Extending a lower bound as orbitals are added: 5 electrons in 5 orbitals of C₃⁺ as a chain with spacing 1.35 Å and an angle of 160°

C₃⁺, as a chain with spacing 1.35 Å and an angle of 160°. It lies in the yz plane. We keep 5 electrons in 5 localized ROHF/cc-pVDZ orbitals of the doublet, and freeze the other 12. Filled in the mean field: 1 = π(C1–C2–C3), 2 = πx(C1–C2–C3). Half filled: 3 = sp(C1). Empty: 4 = πx*(C1–C2), 5 = π*(C1–C2).

Let a_p and b_p remove an up and a down electron from orbital p, and E_pq = a_p†a_q + b_p†b_q. Then H = Σ h_pq E_pq + ½ Σ (pq|rs) (E_pq E_rs − δ_qr E_ps) is defined by these rounded integrals, with h_pq = h_qp and (pq|rs) = (qp|rs) = (rs|pq). Any others are set to zero. That can drop small repulsion integrals, apart from their mean field, which we add to h. With that and the rounding, this H is only a model of the active space. Energies are in millihartree.
h11 = −2339, h22 = −2324, h33 = −2398, h44 = −2147, h55 = −2151, h13 = 17, h15 = −16, h24 = −16, h35 = −2
(11|11) = 442, (11|22) = 405, (11|33) = 363, (11|44) = 411, (11|55) = 440, (22|22) = 436, (22|33) = 363, (22|44) = 438, (22|55) = 408, (33|33) = 687, (33|44) = 494, (33|55) = 494, (44|44) = 516, (44|55) = 473, (55|55) = 516
(12|12) = 17, (13|13) = 17, (14|14) = 13, (15|15) = 125, (23|23) = 17, (24|24) = 124, (25|25) = 12, (34|34) = 52, (35|35) = 52, (45|45) = 21
(11|13) = −3, (11|15) = −38, (11|24) = −31, (22|15) = −28, (22|24) = −35, (22|35) = −2, (33|13) = −14, (33|15) = 120, (33|24) = 120, (33|35) = 10, (44|13) = −7, (44|15) = 33, (44|24) = 40, (44|35) = 2, (55|13) = −6, (55|15) = 40, (55|24) = 34, (55|35) = 3
(12|14) = −4, (12|25) = −3, (12|45) = 15, (13|15) = −6, (13|24) = −6, (13|35) = 23, (14|25) = 12, (14|34) = −3, (14|45) = 3, (15|24) = 100, (15|35) = 3, (23|34) = 23, (24|35) = 5, (25|45) = 4

We have numbered the empty orbitals roughly in order of falling occupation, from a preliminary diagonalization of the whole active space. We begin with orbitals 1 to 4, dropping every term of H that has another, and then bring back orbital 5. H, E₀, the operators and the sums over orbitals always refer to the orbitals kept so far.

E₀ is the lowest energy of this finite-basis H for 5 electrons with total spin 1/2. ⟨H⟩ is linear in the moments γ_pq = ⟨E_pq⟩ and Γ(pq|rs) = ⟨E_pq E_rs⟩ − δ_qr γ_ps, the spin-free one- and two-electron reduced density matrices (RDMs). As H is real, we can take the state to be real, with γ_pq = γ_qp and Γ(pq|rs) = Γ(rs|pq) = Γ(qp|sr). Minimizing ⟨H⟩ over all values of the moments that meet a chosen set of necessary conditions is a semidefinite program, and gives a lower bound (the variational 2-RDM method, or bootstrap).

Our operators are the excitations E_pq, the triplet excitations M_pq = √6 b_p†a_q, the singlet pairs S_pq = b_q a_p + b_p a_q, the triplet pairs T_pq = √6 a_q a_p, the hole pairs S† and T†, and c_p = √2 a_p and c†. The square roots only clear fractions. Averaging a state over all directions of its spin leaves γ and Γ unchanged, so we always do so, for trial states too. Then γ and Γ determine the averages of our operators' products. Normal ordering gives
⟨E_pq†E_rs⟩ = δ_pr γ_qs + Γ(qp|rs)
⟨M_pq†M_rs⟩ = 3δ_pr γ_qs − Γ(qp|rs) − 2Γ(qs|rp)
⟨S_pq†S_rs⟩ = Γ(pr|qs) + Γ(ps|qr)
⟨T_pq†T_rs⟩ = Γ(pr|qs) − Γ(ps|qr)
For holes, add 2δ_pq w_rs + 2δ_rs w_pq − δ_ps w_rq − δ_rq w_ps to each Γ(pq|rs), where w = δ − γ.

The N-representability conditions that we impose are:
- Sum rules, two for the number of electrons and one for the total spin: Σ γ_pp = 5, Σ_r Γ(pq|rr) = 4γ_pq and Σ Γ(pq|qp) = −4.
- Box bounds: 0 ≤ γ_pp ≤ 2, 0 ≤ Γ(pp|qq) ≤ 4, and any other γ is within ±1 and Γ within ±2.
- ⟨A†A⟩ ≥ 0 for each single operator A above.
- The square O†O has ⟨O†O⟩ ≥ 0 for every real combination O of the operators in a chosen basis, so that their moment matrix ⟨A†B⟩ is positive semidefinite. It has a block for each type of operator, and the constant 1 counts as type E. Complete blocks give the P (S, T), Q (S†, T†) and G (E, M) conditions.

This H is small enough to diagonalize, so we do that first. To make a trial state, we take the main kets of the exact lowest state, and optimize and round their amplitudes. This trial state, which we don't normalize, gives an upper bound. In its kets, pq creates the singlet pair a_p†b_q† + a_q†b_p†, pp creates a_p†b_p†, and a lone p creates a_p†.
ψ = 10|11 22 3⟩ − 2|11 44 3⟩ − |11 23 4⟩
Its energy is U ≈ −7868.226, and its correlation energy, counted from its first ket, is 26. The orbitals hold 2.00, 1.91, 1.00 and 0.09 electrons. By the gap we mean U minus the lower bound, and by a gain or loss a rise or fall of the lower bound. We also solve with complete blocks beforehand, and use that bound and E₀ to judge our progress and decide when to stop.

We start with the operators that come nearest to annihilating ψ, those whose ⟨A†A⟩ in ψ is under 0.2 times its average over all states with this number and spin:
Block E: E12, E13, E14, E21, E23, E24, E34, E44
Block M: all but M31, M32, M33, M41, M42 and M43
Block S: S14, S24, S33, S34, S44
Block S†: all but S22†, S23†, S34† and S44†
Block T: T14, T24, T34
Block T†: all but T23† and T34†
Block c: c4
Block c†: c1†, c2†
The bound is then −8449.

At each step we look for single operators or small groups that would rule out the current minimizer, and shortlist them, mainly by cheap estimates that use ψ. We try each candidate by solving again, and keep the one that raises the bound most per operator. Those that we show or work through are picked afterwards: the winner, and a sample that favours large gains and violations. Choices are made before rounding, and ties or very near ties are broken arbitrarily. Gains, losses and computed bounds follow from the rounded gaps, so a very small gain or loss shows as zero. Moments, matrix entries, weights and other diagnostics are each rounded from unrounded values, so they can disagree in the last digits, or show as zero when small. Numbers are computed in floating point unless they are called proved. Proved bounds are rounded outwards, and the windows between them come from the printed numbers, as do percentages. By the minimizer we mean the optimal moments, taken near their analytic centre if they aren't unique.

The dual solution is a certificate: it writes ⟨H⟩ as the bound plus nonnegative terms, such as weighted squares. A term's slack is its value in ψ, so the slacks add up to the gap and show where the bound, or ψ, falls short. In a tight certificate, an operator's square can therefore have a large weight only if the operator nearly annihilates ψ. A certificate's split into squares isn't unique, so squares that we quote in different places can come from different splits.

Step 1. The gap is 581. We try 30 candidates, and show 12.
(a) The minimizer has Γ(24|24) = −2 (−0.38 in ψ; coefficient 124 in ⟨H⟩, counting every term with this moment), γ22 = 1.52, γ44 = 0.58 and Γ(24|42) = −0.33. For O = E24 + 0.8 E42,
⟨O†O⟩ = [γ44 + Γ(24|42)] + 0.64[γ22 + Γ(24|42)] + 1.6Γ(24|24) = 0.25 + 0.76 − 3.20 = −2.19, against 0.69 in ψ.
Adding E42 would constrain Γ(24|24) and Γ(13|24), whose box-bound terms have slack 201 + 24 = 225. It gains 193.
(b) The minimizer has Γ(23|34) = −2 (−0.21 in ψ; coefficient 46 in ⟨H⟩), Γ(33|33) = 1.74 (0.00 in ψ), Γ(24|33) = −2 (0.08 in ψ; coefficient 240 in ⟨H⟩), γ33 = 1.87 and Γ(22|44) = 0.43. For O = M33 − 0.9 M24,
⟨O†O⟩ = [3γ33 − 3Γ(33|33)] + 0.81[3γ44 − 2Γ(22|44) − Γ(24|42)] + 1.8[2Γ(23|34) + Γ(24|33)] = 0.39 + 0.98 − 10.80 = −9.43, against 2.6 in ψ.
Adding M33 would constrain Γ(23|34) and Γ(24|33), whose box-bound terms have slack 82 + 46 = 128. It gains 127.
(c) The minimizer has Γ(23|23) = −2 (0.00 in ψ; coefficient 17 in ⟨H⟩), Γ(34|34) = −0.91 (0.00 in ψ; coefficient 52 in ⟨H⟩), Γ(22|22) = 1.03 and Γ(44|44) = 0.56. For O = S22 + 0.9 S44 + 0.7 S33,
⟨O†O⟩ = 2Γ(22|22) + 1.62Γ(44|44) + 0.98Γ(33|33) + 3.6Γ(24|24) + 2.8Γ(23|23) + 2.52Γ(34|34) = 2.06 + 0.91 + 1.71 − 7.20 − 5.60 − 2.29 = −10.41, against 2.5 in ψ.
Adding S22 would constrain Γ(24|24) and Γ(23|23), whose box-bound terms have slack 201 + 34 = 235. It gains 208.
Gains from other candidates: the constant → 5; E32 → 113; E41 → 31; E43 → 88; M32 → 171; M41 → 40; M42 → 191; M43 → 94; S22† and S44† → 398.
We keep S22, which takes a singlet pair from πx(C1–C2–C3).

Step 2. The gap is 373. We try 26 candidates, and show 8.
Slack in each block or other part of the certificate, leaving out any that rounds to zero: box bounds 167, single operators 148, M 17, S 40, S† 1.
Terms with most slack, taking at most one from each block: 46(2 + Γ(23|34)) has 82; the square of T34† with weight 24 has 68.
(a) The minimizer has Γ(14|34) = 2 (0.00 in ψ; coefficient −6 in ⟨H⟩), γ11 = 1.03, γ44 = 0.65, Γ(11|44) = 0.48, Γ(14|41) = −0.11, Γ(33|44) = 0.99 and Γ(34|43) = −0.50. For O = M34 + 0.9 M41,
⟨O†O⟩ = [3γ44 − 2Γ(33|44) − Γ(34|43)] + 0.81[3γ11 − 2Γ(11|44) − Γ(14|41)] − 5.4Γ(14|34) = 0.47 + 1.81 − 10.80 = −8.52, against 4.8 in ψ.
Adding M41 would constrain Γ(14|14), Γ(13|24) and Γ(14|34), whose box-bound terms have slack 26 + 24 + 12 = 62. It gains 39.
(b) The minimizer has Γ(14|34) = 2 (0.00 in ψ; coefficient −6 in ⟨H⟩) and Γ(24|33) = −2 (0.08 in ψ; coefficient 240 in ⟨H⟩). For A = M43, B = M14 and C = M23,
⟨A†A⟩ = 3γ33 − 2Γ(33|44) − Γ(34|43) = 4.06
⟨A†B⟩ = −3Γ(14|34) = −6, ⟨B†B⟩ = 3γ44 − 2Γ(11|44) − Γ(14|41) = 1.08
⟨A†C⟩ = −Γ(23|34) − 2Γ(24|33) = 6, ⟨B†C⟩ = −2Γ(12|34) − Γ(14|32) = 0.00, ⟨C†C⟩ = 3γ33 − 2Γ(22|33) − Γ(23|32) = 1.12
So O = A + 0.8B − 0.8C has ⟨O†O⟩ = −14, against 2.8 in ψ.
Adding M43 would constrain Γ(23|34), Γ(24|33) and Γ(14|34), whose box-bound terms have slack 82 + 22 + 12 = 116. It gains 177.
Gains from other candidates: E32 → 120; M32 → 166; M33 → 127; S23 → 138; S44† → 88; T34† → 0.
We keep M43, which moves an electron from sp(C1) to πx*(C1–C2) and flips its spin. The new certificate has M43 in the square of M23 − 0.6 M43 + 0.14 M34 − 0.04 M14 + …, with weight 38, and its cross terms with M43 supply 92 of the coefficient 240 of Γ(24|33) in ⟨H⟩.

In tables, O combines the new operators, and perhaps some already in the basis, so that its square has a negative average at the minimizer.

Steps 3 to 9, showing only what we keep:
step | gap | add | O | ⟨O†O⟩ | in ψ | gain
3 | 196.3 | M32 | M14 + M32 | −7.3 | 2.8 | 30.6
4 | 165.7 | M42 | M44 − 0.7 M13 + 0.7 M42 | −2.1 | 3.2 | 68.5
5 | 97.2 | S44† | S11† + 0.7 S44† | −4.1 | 1.8 | 27.3
6 | 69.9 | S22† | S22† − S24† | −0.85 | 0.085 | 35.9
7 | 34.0 | E32 | E34 + 0.6 E32 | −0.66 | 0.24 | 10.8
8 | 23.15 | E11, E33, E42 | E24 + 0.5 E33 − 0.4 E11 + 0.3 E42 | −0.37 | 0.060 | 13.75
9 | 9.40 | M33 | M24 − 0.2 M33 − 0.2 M42 | −0.091 | 0.041 | 4.19

With 11 operators added, the gap is 5.21. We stop here, and accept this gap against the 3.76 that complete blocks would leave. We try removing each operator in turn, and drop 17 that add little. We keep these, with a gap of 5.44:
Block E: all but the constant, E22, E23, E31, E41, E43 and E44
Block M: all but M11, M21, M23, M31, M34 and M41
Block S: S22, S33, S44
Block S†: all but S23† and S34†
Block T†: T12†, T14†

The sum-of-squares certificate for the conditions that we chose, rounded to rational numbers and verified in exact arithmetic, proves E₀ ≥ −7873.67.

With the trial state, we have proved −7873.67 ≤ E₀ ≤ −7868.22, a window of 5.45, or 21% of ψ's correlation energy. Our earlier diagonalization gave E₀ ≈ −7868.81, so the lower bound is off by 4.86 and the upper by 0.59.

Now bring back orbital 5, π*(C1–C2). That can lower E₀, so the last lower bound need not hold.

As before, we first diagonalize H, solve with complete blocks, and make a trial state:
ψ = 50|11 22 3⟩ − 7|11 44 3⟩ − 7|22 55 3⟩ − 4|11 23 4⟩ − 4|13 22 5⟩ − 3|15 24 3⟩ + 2|12 45 3⟩ + 2|44 55 3⟩ − |34 55 2⟩ − |35 44 1⟩
Its energy is U ≈ −7914.506, and its correlation energy, counted from its first ket, is 73. The orbitals hold 1.92, 1.92, 1.00, 0.08 and 0.08 electrons.

With the basis that we have, the bound is −10782.

No operator in the basis acts on the new orbital yet. So for as long as box bounds account for over 30% of the gap, we try whole classes of operators that do, and keep the class that gains most per operator if it closes at least a fifth of the gap. The gap is 2867.
Slack by part: box bounds 2810, single operators 22, E 15, M 11, S† 8, T† 1.
Terms with most slack: 232(2 + Γ(15|33)) has 475; 200(2 + Γ(15|42)) has 418; 200(2 + Γ(15|24)) has 340.
The off-diagonal moments that lower the minimizer's energy most, relative to ψ, are Γ(15|33) = −2 (0.05 in ψ; coefficient 240 in ⟨H⟩), Γ(15|42) = −2 (0.09 in ψ; coefficient 200 in ⟨H⟩), Γ(15|24) = −2 (−0.30 in ψ; coefficient 200 in ⟨H⟩) and Γ(15|15) = −2 (−0.27 in ψ; coefficient 125 in ⟨H⟩).
add | gain
E15, E25, E35, E45 | 1550
E15, E25, E35, E45, E51, E52, E53, E54, E55 | 2494
E51, E52, E53, E54 | 1325
M15, M25, M35, M45 | 600
M15, M25, M35, M45, M51, M52, M53, M54, M55 | 1544
M51, M52, M53, M54 | 681
S15, S25, S35, S45, S55 | 488
S15†, S25†, S35†, S45†, S55† | 1401
T15, T25, T35, T45 | 35
T15†, T25†, T35†, T45† | 129
We keep E15, E25, E35 and E45.

The gap is 1317.
Off the diagonal, the energy is lowered most by Γ(15|33) = −1.94 (0.05 in ψ; coefficient 240 in ⟨H⟩), Γ(15|15) = −2 (−0.27 in ψ; coefficient 125 in ⟨H⟩) and Γ(15|24) = −1.12 (−0.30 in ψ; coefficient 200 in ⟨H⟩).
add | gain
E51, E52, E53, E54 | 753
E51, E52, E53, E54, E55 | 944
M15, M25, M35, M45 | 360
M15, M25, M35, M45, M51, M52, M53, M54, M55 | 1031
M51, M52, M53, M54 | 464
S15, S25, S35, S45, S55 | 357
S15†, S25†, S35†, S45†, S55† | 994
T15, T25, T35, T45 | 5
T15†, T25†, T35†, T45† | 344
We keep S15†, S25†, S35†, S45† and S55†.

Steps 1 to 4, showing only what we keep:
step | gap | add | O | ⟨O†O⟩ | in ψ | gain
1 | 323 | E51 | E15 + 0.8 E33 + 0.8 E51 | −1.2 | 1.7 | 138
2 | 184.8 | E22 | E35 − 0.6 E22 | −1.5 | 1.4 | 77.3
3 | 107.5 | E55 | E55 + 0.7 E15 + 0.6 E51 | −2.3 | 0.66 | 34.6
4 | 72.9 | S55 | S44 + S55 | −6.7 | 0.16 | 20.3

If a square averages to −v at the minimizer, forcing it up to zero should raise the bound by about kv²/2, where k is its stiffness. A new operator often gains more than that, since it allows other squares too. One extra solve gives the stiffness of every square: 1/k = gᵀ(∇²Φ)⁻¹g, where g is the gradient of that average with respect to the independent moments, and Φ = −μ Σ log det is the interior-point solver's barrier, summed over the blocks and scalar inequalities, at the central path's point with μ = gap/200. These estimates can be a poor guide, so we leave them out at steps where box bounds account for much of the gap.

Step 5. The gap is 52.6. We try 40 candidates, and show 12.
Slack by part: single operators 7, E 18, M 3, S 2, S† 22, T† 1.
(a) The minimizer has Γ(14|45) = −0.28 (0.01 in ψ; coefficient 6 in ⟨H⟩), Γ(15|44) = −0.28 (−0.02 in ψ; coefficient 66 in ⟨H⟩), γ44 = 0.14, γ55 = 0.14, Γ(11|55) = 0.03, Γ(15|51) = 0.03 and Γ(44|44) = 0.09. For O = M44 − 0.9 M15,
⟨O†O⟩ = [3γ44 − 3Γ(44|44)] + 0.81[3γ55 − 2Γ(11|55) − Γ(15|51)] + 1.8[2Γ(14|45) + Γ(15|44)] = 0.15 + 0.27 − 1.51 = −1.09, against 0.23 in ψ.
Adding M15 would give the enlarged matrix the lowest eigenvalue −0.82, whose eigenvector's square has stiffness 21, which suggests a gain of 7.1. It gains 6.4.
(b) The minimizer has Γ(11|22) = 3.16 (3.72 in ψ) and γ15 = −0.12 (0.05 in ψ; coefficient −32 in ⟨H⟩). For A = T12† and B = T25†,
⟨A†A⟩ = 6 − 3γ11 − 3γ22 + Γ(11|22) − Γ(12|21) = 0.03
⟨A†B⟩ = 3γ15 + Γ(12|25) − Γ(15|22) = −0.26, ⟨B†B⟩ = 6 − 3γ22 − 3γ55 + Γ(22|55) − Γ(25|52) = 0.53
So O = A + 0.4B has ⟨O†O⟩ = −0.093, against 0.045 in ψ.
Adding T25† would give eigenvalue −0.086 and stiffness 190, so we expect 0.7. It gains 1.4.
(c) The minimizer has Γ(13|35) = −0.45 (−0.16 in ψ; coefficient 46 in ⟨H⟩), γ15 = −0.12 (0.05 in ψ; coefficient −32 in ⟨H⟩), γ11 = 1.78, Γ(13|31) = −0.89 and Γ(35|53) = −0.12. For O = E35 + 0.5 E31,
⟨O†O⟩ = [γ55 + Γ(35|53)] + 0.25[γ11 + Γ(13|31)] + [γ15 + Γ(13|35)] = 0.02 + 0.22 − 0.57 = −0.33, against 0.17 in ψ.
Adding E31 would give eigenvalue −0.36 and stiffness 140, so we expect 9.1. It gains 11.6.
Gains from other candidates: E44 → 6.2; E52 → 2.6; M54 → 7.5; M55 → 0.3; S24 → 3.2; S34† → 0.1; T15, T24 and T35 → 0.4; T13†, T15† and T35† → 1.3; T13† and T35† → 0.9.
We keep E31, which moves an electron from π(C1–C2–C3) to sp(C1).

Step 6. The gap is 41.0. We try 39 candidates, and show 12.
(a) The minimizer has Γ(11|22) = 3.23 (3.72 in ψ) and Γ(12|21) = −1.53 (−1.84 in ψ; coefficient 17 in ⟨H⟩). For A = T12† and B = T25†,
⟨A†A⟩ = 6 − 3γ11 − 3γ22 + Γ(11|22) − Γ(12|21) = 0.008
⟨A†B⟩ = 3γ15 + Γ(12|25) − Γ(15|22) = −0.20, ⟨B†B⟩ = 6 − 3γ22 − 3γ55 + Γ(22|55) − Γ(25|52) = 0.56
So O = A + 0.3B has ⟨O†O⟩ = −0.062, against 0.036 in ψ.
Adding T25† would give eigenvalue −0.060 and stiffness 250, so we expect 0.5. It gains 1.3.
(b) The minimizer has Γ(15|44) = −0.19 (−0.02 in ψ; coefficient 66 in ⟨H⟩), Γ(14|45) = −0.28 (0.01 in ψ; coefficient 6 in ⟨H⟩), Γ(44|55) = 0.21 (0.04 in ψ), γ44 = 0.12, Γ(11|44) = 0.11, Γ(14|41) = −0.06 and Γ(45|54) = −0.06. For O = M54 − 0.9 M14,
⟨O†O⟩ = [3γ44 − 2Γ(44|55) − Γ(45|54)] + 0.81[3γ44 − 2Γ(11|44) − Γ(14|41)] + 1.8[Γ(14|45) + 2Γ(15|44)] = 0.00 + 0.16 − 1.19 = −1.03, against 0.16 in ψ.
Adding M54 would give eigenvalue −0.60 and stiffness 22, so we expect 4.0. It gains 6.5.
(c) The minimizer has Γ(45|54) = −0.057 (0.00 in ψ; coefficient 21 in ⟨H⟩), Γ(14|54) = −0.036 (0.00 in ψ; coefficient 6 in ⟨H⟩), γ11 = 1.83, γ15 = −0.05, γ55 = 0.119 and Γ(14|14) = −0.16. For O = E45 + 0.7 E14 + 0.2 E41,
⟨O†O⟩ = [γ55 + Γ(45|54)] + 0.49[γ44 + Γ(14|41)] + 0.04[γ11 + Γ(14|41)] + 1.4Γ(14|54) + 0.4[γ15 + Γ(14|45)] + 0.28Γ(14|14) = 0.062 + 0.029 + 0.071 − 0.050 − 0.132 − 0.045 = −0.065, against 0.18 in ψ.
Adding E41 would give eigenvalue −0.075 and stiffness 210, so we expect 0.6. It gains 1.2.
Gains from other candidates: E52 → 1.8; E54 → 4.1; M15 → 2.5; M51 → 0.4; M55 → 0.7; S11 → 2.6; S24 → 2.5; T14, T25 and T34 → 1.1; T23† → 0.3.
We keep M54, which moves an electron from πx*(C1–C2) to π*(C1–C2) and flips its spin. Since M54 takes an electron from the nearly empty πx*(C1–C2), it nearly annihilates ψ, and its square averages to only 0.16 there. The new certificate has M54 in the square of M54 + 0.47 M12 − 0.34 M14 − 0.03 M43, with weight 21, and its cross terms with M54 supply 29 of the coefficient 66 of Γ(15|44) in ⟨H⟩.

Step 7. The gap is 34.5. We try 38 candidates, and show 9.
Slack by part: single operators 3.5, E 15.9, M 4.6, S 1.2, S† 7.8, T† 1.5.
(a) The minimizer has Γ(35|35) = −0.163 (0.00 in ψ; coefficient 52 in ⟨H⟩), Γ(11|11) = 1.84, Γ(13|13) = 0.03, Γ(15|15) = −0.38, Γ(33|33) = 0.27 and Γ(55|55) = 0.104. For O = S55 + 0.5 S33 + 0.2 S11,
⟨O†O⟩ = 2Γ(55|55) + 0.5Γ(33|33) + 0.08Γ(11|11) + 2Γ(35|35) + 0.8Γ(15|15) + 0.4Γ(13|13) = 0.208 + 0.135 + 0.147 − 0.326 − 0.304 + 0.012 = −0.128, against 0.016 in ψ.
Adding S11 would give eigenvalue −0.11 and stiffness 540, so we expect 3.3. It gains 2.2.
(b) The minimizer has Γ(25|45) = −0.37 (0.00 in ψ; coefficient 8 in ⟨H⟩), Γ(22|44) = 0.04 and Γ(24|42) = 0.04. For O = S24 + 0.9 S55,
⟨O†O⟩ = [Γ(22|44) + Γ(24|42)] + 1.62Γ(55|55) + 3.6Γ(25|45) = 0.08 + 0.17 − 1.33 = −1.08, against 0.12 in ψ.
Adding S24 would give eigenvalue −0.63 and stiffness 11, so we expect 2.2. It gains 1.9.
(c) The minimizer has γ44 = 0.12, γ55 = 0.10, Γ(25|52) = −0.09 and Γ(45|54) = −0.04. For O = E25 + 0.9 E54,
⟨O†O⟩ = [γ55 + Γ(25|52)] + 0.81[γ44 + Γ(45|54)] + 1.8Γ(25|45) = 0.01 + 0.06 − 0.67 = −0.60, against 0.073 in ψ.
Adding E54 would give eigenvalue −0.38 and stiffness 27, so we expect 1.9. It gains 2.4.
Gains from other candidates: E53 → 2.1; M25 → 1.4; M45 → 1.7; S15 → 0.5; T23†, T25† and T45† → 0.8; T45† → 0.6.
We keep E54, which moves an electron from πx*(C1–C2) to π*(C1–C2). The new certificate has E54 in the square of E54 − 0.94 E45 + 0.44 E25 + 0.35 E12 + …, with weight 8.3, and its cross terms with E54 supply 7.3 of the coefficient 8 of Γ(25|45) in ⟨H⟩.

Step 8. The gap is 32.1. We try 37 candidates, and show 7.
Terms with most slack: the square of E15 + 0.93 E24 + 0.61 E33 + 0.37 E42 + … with weight 112 has 5; the square of S11† + 0.6 S33† + 0.33 S22† + 0.26 S55† + … with weight 27 has 2.9; the square of M54 − 0.42 M14 + 0.42 M12 − 0.04 M43 + … with weight 21 has 2.5.
Off the diagonal, the energy is lowered most by Γ(24|33) = −0.03 (0.05 in ψ; coefficient 240 in ⟨H⟩), Γ(15|15) = −0.38 (−0.27 in ψ; coefficient 125 in ⟨H⟩) and Γ(15|33) = 0.00 (0.05 in ψ; coefficient 240 in ⟨H⟩).
add | lowest eigenvector of the enlarged matrix | eigenvalue −v | eigenvector's square in ψ | k | kv²/2 | gain
E41 | 0.8 E14 − 0.4 E34 + 0.3 E25 + 0.09 E41 + … | −0.016 | 0.037 | 1200 | 0.2 | 0.3
E44 | 0.7 E15 + 0.4 E44 + 0.3 E24 − 0.2 E35 + … | −0.027 | 0.036 | 290 | 0.1 | 0.6
E53 | 0.6 E35 + 0.6 E13 + 0.3 E24 + 0.2 E53 + … | −0.058 | 0.063 | 660 | 1.1 | 2.0
M45 | 0.7 M54 + 0.7 M45 − 0.1 M14 + 0.08 M12 + … | −0.17 | 0.15 | 70 | 1.0 | 1.5
S11 | 0.8 S55 + 0.5 S33 + 0.2 S44 + 0.2 S11 + … | −0.11 | 0.018 | 550 | 3.3 | 2.6
S15 | 0.8 S55 + 0.4 S15 + 0.4 S33 − 0.3 S44 + … | −0.019 | 0.043 | 300 | 0.1 | 0.1
S23† | 0.7 S23† + 0.7 S12† + 0.2 S45† − 0.1 S14† + … | −0.24 | 0.039 | 1.2 | <0.1 | 0.6
We keep S11, which takes a singlet pair from π(C1–C2–C3). To see why S55 and S11 go together, note that S55|22 55 3⟩ = S11|11 22 3⟩. These kets have amplitudes −7 and 50 in ψ, so they cancel in S55 + 0.14 S11. Its square averages to 0.0037 in ψ, against 0.080 for S55 alone. The new certificate has S11 in the square of S55 + 0.66 S33 + 0.52 S44 + 0.19 S11 + …, with weight 19, and its cross terms with S11 supply 7.5 of the coefficient 13 of Γ(14|14) in ⟨H⟩.

Step 9. The gap is 29.52. We try 37 candidates, and show 13.
(a) The minimizer has Γ(45|45) = 0.067 (0.00 in ψ; coefficient 21 in ⟨H⟩), Γ(44|55) = 0.131 (0.04 in ψ), γ44 = 0.12, γ55 = 0.104 and Γ(45|54) = −0.02. For O = M45 + 0.9 M54,
⟨O†O⟩ = [3γ55 − 2Γ(44|55) − Γ(45|54)] + 0.81[3γ44 − 2Γ(44|55) − Γ(45|54)] − 5.4Γ(45|45) = 0.07 + 0.10 − 0.36 = −0.19, against 0.30 in ψ.
Adding M45 would give eigenvalue −0.13 and stiffness 88, so we expect 0.74. It gains 1.48.
(b) The minimizer has Γ(11|22) = 3.41 (3.72 in ψ) and Γ(23|32) = −1.10 (−0.94 in ψ; coefficient 17 in ⟨H⟩). For A = S23† and B = S12†,
⟨A†A⟩ = 2 − γ22 − γ33 + Γ(22|33) + Γ(23|32) = 0
⟨A†B⟩ = −γ13 + Γ(12|23) + Γ(13|22) = −0.19, ⟨B†B⟩ = 2 − γ11 − γ22 + Γ(11|22) + Γ(12|21) = 0.11
So O = A + 0.8B has ⟨O†O⟩ = −0.23, against 0.083 in ψ.
Adding S23† would give eigenvalue −0.22 and stiffness 0.89, so we expect 0.02. It gains 0.62.
(c) The minimizer has Γ(11|33) = 2.07 (1.92 in ψ) and Γ(12|23) = −0.10 (0.00 in ψ; coefficient 0 in ⟨H⟩). For A = M13, B = M22, C = M31 and D = M33,
⟨A†A⟩ = 3γ33 − 2Γ(11|33) − Γ(13|31) = 0.178
⟨A†B⟩ = −2Γ(12|23) − Γ(13|22) = 0.2446, ⟨B†B⟩ = 3γ22 − 3Γ(22|22) = 0.392
⟨A†C⟩ = −3Γ(13|13) = −0.043, ⟨B†C⟩ = −2Γ(12|23) − Γ(13|22) = 0.245, ⟨C†C⟩ = 3γ11 − 2Γ(11|33) − Γ(13|31) = 2.46
⟨A†D⟩ = −3Γ(13|33) = −0.137, ⟨B†D⟩ = −Γ(22|33) − 2Γ(23|32) = 0.187, ⟨C†D⟩ = 3γ13 − 3Γ(13|33) = 0.00, ⟨D†D⟩ = 3γ33 − 3Γ(33|33) = 2.62
So O = A − 0.7B + 0.1C + 0.1D has ⟨O†O⟩ = −0.018, against 0.23 in ψ.
Adding M31 would give eigenvalue −0.013 and stiffness 16, so we expect less than 0.01. It gains 0.03.
Gains from other candidates: E53 → 1.28; M11 → 0.30; M53 → 0.03; M55 → 1.43; S13 → 0.22; S14, S23 and S34 → 1.25; S23 and S34 → 0.82; S35 → 0.08; T14, T25 and T34 → 0.22; T15 and T24 → 1.34.
We keep M45, which moves an electron from π*(C1–C2) to πx*(C1–C2) and flips its spin. Since M45 takes an electron from the nearly empty π*(C1–C2), it nearly annihilates ψ, and its square averages to only 0.16 there. The new certificate has M45 in the square of M54 − 0.52 M14 + 0.51 M12 + 0.44 M45 − 0.04 M43 + …, with weight 17, and its cross terms with M45 supply 1.2 of the coefficient 4 of Γ(35|44) in ⟨H⟩.

Steps 10 and 11, showing only what we keep:
step | gap | add | O | ⟨O†O⟩ | in ψ | gain
10 | 28.04 | M15, M51, M55 | M55 + 0.7 M13 − 0.5 M22 − 0.2 M15 + 0.03 M51 | −0.24 | 0.17 | 4.17
11 | 23.87 | 1 | E13 + 0.7 E22 + 0.4 E55 + 0.1 E31 − 1.3 | −0.027 | 0.13 | 1.79

With 22 operators added, the gap is 22.08. We stop here, and accept this gap against the 13.52 that complete blocks would leave. We try removing each operator in turn, and drop 10 that add little. We keep these, with a gap of 22.52:
Block E: all but E23, E41, E43, E44, E52 and E53
Block M: M13, M15, M22, M24, M33, M42, M44, M51, M55
Block S: S11, S22, S33, S44, S55
Block S†: all but S14†, S23†, S25† and S34†

The sum-of-squares certificate for the conditions that we chose, rounded to rational numbers and verified in exact arithmetic, proves E₀ ≥ −7937.03. These are some of its main squares:
weight | operator | slack
152 | E24 + 0.65 E15 + 0.41 E33 + 0.59 + … | 3.8
85 | E15 + 0.26 E33 + 0.21 E42 + 0.3 + … | 1.2
23 | E55 + 0.85 E11 + 0.54 E33 − 2.5 + … | 0.1
19 | S55 + 0.61 S33 + 0.4 S44 + 0.18 S11 + … | 0.4
15 | M24 + 0.95 M15 − 0.31 M33 − 0.22 M44 + … | 1.4
Note that E15|15 24 3⟩ = 2 E42|11 22 3⟩ and E15|12 45 3⟩ = −E42|11 22 3⟩. In ψ, |15 24 3⟩, |12 45 3⟩ and |11 22 3⟩ have amplitudes −3, 2 and 50, so they cancel in E15 + 0.16 E42. Its square averages to 0.046 in ψ, against 0.093 for E15 alone.

With the trial state, we have proved −7937.03 ≤ E₀ ≤ −7914.50, a window of 22.53, or 31% of ψ's correlation energy. Our earlier diagonalization gave E₀ ≈ −7916.39, so the lower bound is off by 20.64 and the upper by 1.89.

Here is a summary, with the gaps that complete blocks would leave, alone and with the T1 and T2 conditions (⟨O†O + OO†⟩ ≥ 0 for every cubic O):
orbitals | operators kept | gap | with P, Q and G | with T1 and T2 too
4 | 33 | 5.44 | 3.76 | 0.622
5 | 45 | 22.52 | 13.52 | 4.72